The π–π dispersion coefficient between chlorobenzene and nitrobenzene

Chlorobenzene, C₆H₅Cl, is the planar ring C(Cl)–CH–CH–CH–CH–CH, numbered 1 to 6 in that order, with Cl7 on C1. The ring atoms lie on a circle in the yz plane, with z pointing from its centre to C1 and numbers increasing from +z towards +y, and outside bonds are radial. Its bonds, and their symmetric copies, are C1–C2 = 1.40, C2–C3 = 1.40, C3–C4 = 1.40, C1–Cl7 = 1.75 and C–H = 1.09 Å. It is described by 8 π electrons (50 more are frozen) in 7 orbitals: π₁² π₂² π₃² π₄² of Hartree–Fock (RHF) in cc-pVDZ, and the 3 virtual π combinations closest to the STO-3G space.

Nitrobenzene, C₆H₅NO₂, is the planar ring C(NO₂)–CH–CH–CH–CH–CH, numbered 1 to 6 in that order, with N7(O8, O9) on C1. The ring atoms lie on a circle in the yz plane, with z pointing from its centre to C1 and numbers increasing from +z towards +y, and outside bonds are radial (120° angles within substituents). Its bonds, and their symmetric copies, are C1–C2 = 1.39, C2–C3 = 1.40, C3–C4 = 1.40, C1–N7 = 1.46, N7–O8 = 1.23 and C–H = 1.09 Å. It is described by 10 π electrons (54 more are frozen) in 9 orbitals: π₁² π₂² π₃² π₄² π₅² of Hartree–Fock (RHF) in cc-pVDZ, and the 4 virtual π combinations closest to the STO-3G space.

Each is in the lowest totally symmetric singlet state of its Coulomb Hamiltonian, whose rounded integrals define a finite-basis problem. Let s and ω be the squared transition dipoles along an axis i and the excitation energies of chlorobenzene, s′ and ω′ those of nitrobenzene along j, and X_ij = Σss′/(ω + ω′). Bound the dispersion energy −C₆/R⁶ in atomic units from moments of the two spectra. Bounds are rounded outwards. Widths are taken from the printed bounds; other table entries, intermediate steps and diagnostics use unrounded values.

As exceptions, the intervals for C₆, the geometric mean and Tang's rule come from other printed intervals. So does any percentage after “at least”, which is rounded down.

In each energy, 1/(ω + ω′) has derivatives of alternating sign. So Gauss's rule from k Lanczos steps (a₁ is the mean ω, b₁ its spread) bounds X from below, and Radau's, with one more line at the gap Δ, from above. The ground states and gaps come from untimed diagonalizations, and are then verified. Each row gives a spectrum's main excitation, its moments, and both rules as strengths at energies (π orbitals give no dipole along x):
spectrum | largest part | Δ | Σs | a₁ | b₁ | Radau, k = 1 | a₂ | Gauss, k = 2
chlorobenzene, z | 50% π₄ → π₅ | 0.373 | 5.085 | 0.4264 | 0.0649 | 3.030 at 0.3730, 2.054 at 0.5053 | 0.9156 | 5.000 at 0.4180, 0.085 at 0.9240
chlorobenzene, y | 46% π₃ → π₅ | 0.239 | 4.412 | 0.4377 | 0.0673 | 0.454 at 0.2390, 3.958 at 0.4605 | 0.8995 | 4.324 at 0.4281, 0.088 at 0.9091
nitrobenzene, y | 25% π₄ → π₇ | 0.236 | 6.969 | 0.4149 | 0.0829 | 1.232 at 0.2360, 5.737 at 0.4534 | 0.7545 | 6.616 at 0.3958, 0.353 at 0.7737
nitrobenzene, z | 40% π₄ → π₆ | 0.318 | 6.244 | 0.3923 | 0.0984 | 3.974 at 0.3180, 2.271 at 0.5225 | 0.7284 | 5.817 at 0.3657, 0.428 at 0.7550

The gaps alone give X_zy ≤ 5.085×6.969/(0.373 + 0.236) ≈ 58.2, and the means give X_zy ≥ 5.085×6.969/(0.4264 + 0.4149) ≈ 42.1. The two-line Radau spectra give X_zy ≤ 3.030×1.232/0.6090 + 3.030×5.737/0.8264 + 2.054×1.232/0.7413 + 2.054×5.737/0.9587 ≈ 42.9, and the Gauss ones X_zy ≥ 5.000×6.616/0.8138 + 5.000×0.353/1.1917 + 0.085×6.616/1.3198 + 0.085×0.353/1.6977 ≈ 42.5. Averaged over orientations, C₆ = ⅔(X_zy + X_zz + X_yy + X_yz).
k | Lanczos ms | X_zy | X_zz | X_yy | X_yz | C₆ | width/middle
1 | 16 | [42.11, 42.88] | [38.77, 39.57] | [36.06, 36.79] | [33.19, 33.94] | [100.0, 102.2] | 2.2%
2 | 32 | [42.573, 42.617] | [39.339, 39.378] | [36.457, 36.495] | [33.673, 33.707] | [101.36, 101.47] | 0.11%
3 | 48 | [42.6020, 42.6059] | [39.3674, 39.3708] | [36.4814, 36.4847] | [33.6969, 33.6999] | [101.431, 101.441] | 0.0099%

From k = 2, taking only chlorobenzene to k = 3 closes 19% of the unrounded width, and taking only nitrobenzene there closes 73%.

At a fixed orientation, the pair of axes along the separation (listed first) counts four times and each transverse pair once. For example:
axes of chlorobenzene | parallel axes of nitrobenzene | C₆ | k = 3
x, y, z | x, y, z | X_yy + X_zz | [75.8488, 75.8555]
x, y, z | x, z, y | X_yz + X_zy | [76.2989, 76.3058]
x, y, z | z, x, y | X_zy | [42.6020, 42.6059]
x, y, z | y, x, z | X_zz | [39.3674, 39.3708]
z, x, y | x, y, z | X_yz | [33.6969, 33.6999]
z, x, y | x, z, y | X_yy | [36.4814, 36.4847]
z, x, y | z, x, y | X_yy + 4X_zz | [193.951, 193.968]

With up to 14 steps, the like pairs' coefficients are C in [70.193, 70.194] (chlorobenzene) and C′ in [146.88, 146.89] (nitrobenzene). Their geometric mean, [101.53, 101.55], is an upper bound by Cauchy–Schwarz, and is at least 0.087% too high. With the mean polarizabilities α in [14.844, 14.845] and α′ in [22.573, 22.574], Tang's rule 2CC′/(Cα′/α + C′α/α′) gives [101.41, 101.42], at least 0.010% too low.